Bounds on the charge gap of tetraphenylene in the Hubbard model

The molecule is C₂₄H₁₆, with the SMILES C1=CC=C2C(=C1)C1=CC=CC=C1C1=CC=CC=C1C1=CC=CC=C21. Its 24 carbons, numbered in that order, have one π orbital each, and the 28 bonds are 1–2–3–4–5–6, 7–8–…–24, 1–6, 4–24, 5–7, 7–12, 13–18 and 19–24. The Hamiltonian is H = −t Σ hᵢⱼ + U Σ nᵢ↑nᵢ↓, where hᵢⱼ = Σσ (c†ᵢσ cⱼσ + h.c.) hops along a bond. Here t = 1 and U = 8, so energies are in units of t.

E(N) is the lowest energy of this finite lattice model with N π electrons and any spin. We bound Δ = E(25) + E(23) − 2E(24), the model's ionization energy less its electron affinity.

Bounds are rounded outwards (lower ones down, upper ones up). Differences and percentages come from the printed numbers.

The Hückel levels are ±2.532, ±2.157 (twice), ±1.802, ±1.347, ±1.314 (twice), ±1.247, ±0.879, ±0.789 (twice) and ±0.445, so 24 free electrons close a shell below a gap of 0.890. The graph is bipartite, so particle–hole symmetry gives E(25) = E(23) + 8.

energy | N = 23 | N = 24 | N = 25 | second difference
free electrons | −33.099 | −33.544 | −33.099 | 0.890
least interaction energy | 0 | 0 | 8 | 8
best determinant found (upper bounds) | −7.836 | −6.849 | 0.164 | 6.026
matrix-product state (upper bounds) | −10.693 | −8.866 | −2.692 | 4.347

To prove Δ > 0, lower bounds on E(23) and E(25) must add up to more than 2×(−8.866) = −17.732. For each N we minimize ⟨H⟩ over moments for which ⟨A†B⟩ is a positive semidefinite matrix and ⟨A†(Σnᵢ − N)⟩ = 0, averaging over the eight permutations of the atoms that preserve H, and verify the dual solution in interval arithmetic. For N = 23 and 25 every multiplet has a member with total Sᶻ = ½, so that is fixed too. Rung 0 draws A and B from 1, cᵢσ, nᵢ, nᵢ↑nᵢ↓, cᵢ↑cᵢ↓ and the spins Sᵢ, and each later rung adds a family, all together with adjoints, spin-rotated images and i ↔ j.

rung | added | most moments | seconds | E(23) ≥ | E(24) ≥ | E(25) ≥ | Δ ≥ | Δ ≤
0 | – | 510 | 1.9 | −33.099 | −33.544 | −25.099 | −40.466 | 53.703
1 | nᵢ↓cᵢ↑ on the 24 atoms | 732 | 2.5 | −14.297 | −11.779 | −6.297 | −2.862 | 10.173
2 | Sᶻᵢcⱼ↑ + S⁻ᵢcⱼ↓ on the 28 bonds | 1763 | 22 | −12.996 | −10.345 | −4.996 | −0.260 | 7.305
3 | c†ᵢσ cⱼσ′ and cᵢσ cⱼσ′ on the 28 bonds | 3386 | 95 | −12.817 | −10.102 | −4.817 | 0.098 | 6.819
4 | Sᵢ×Sⱼ on the 28 bonds | 3942 | 131 | −12.679 | −9.856 | −4.679 | 0.374 | 6.327

Rung 3 is the first to prove Δ > 0. By the last, 24 electrons are favoured over both 23 and 25 for every chemical potential between −8.866 + 12.679 = 3.813 and −4.679 + 8.866 = 4.187. The last brackets on the three energies are 1.986, 0.990 and 1.987 wide, which makes that on Δ 5.953 wide, or 137% of the trial states' |Δ|.

Rung 2 gives these bounds when it is told less about the sector.

rung 2 with | E(23) ≥ | E(24) ≥ | E(25) ≥ | Δ ≥ | Δ ≤
no condition on Sᶻ | −13.033 | −10.345 | −5.033 | −0.334 | 7.305
only ⟨Σnᵢ⟩ = N | −13.033 | −10.345 | −5.033 | −0.334 | 7.305

These are some of the last rung's uncertified moments, with the symmetry-averaged trial states' in brackets.

moment | N = 23 | N = 24 | N = 25
⟨n₁⟩ | 0.969 (0.978) | 1.000 (1.000) | 1.031 (1.022)
⟨n₃⟩ | 0.964 (0.972) | 1.000 (1.000) | 1.036 (1.028)
⟨n₄⟩ | 0.942 (0.925) | 1.000 (1.000) | 1.058 (1.075)
Σ⟨nᵢ↑nᵢ↓⟩ | 0.913 (0.936) | 1.101 (1.010) | 1.913 (1.936)

For other values of U rung 2 gives:

U | E(23) | E(24) | E(25) | Δ ≥ | trial Δ | Δ ≤
1 | [−28.164, −27.865] | [−28.062, −27.827] | [−27.164, −26.849] | 0.326 | 0.940 | 1.410
2 | [−24.168, −23.483] | [−23.523, −22.981] | [−22.168, −21.483] | −0.374 | 0.996 | 2.080
4 | [−18.582, −16.970] | [−17.008, −15.756] | [−14.582, −12.970] | −1.652 | 1.572 | 4.076
16 | [−8.810, −6.693] | [−5.557, −4.588] | [7.190, 9.325] | 7.556 | 11.808 | 13.746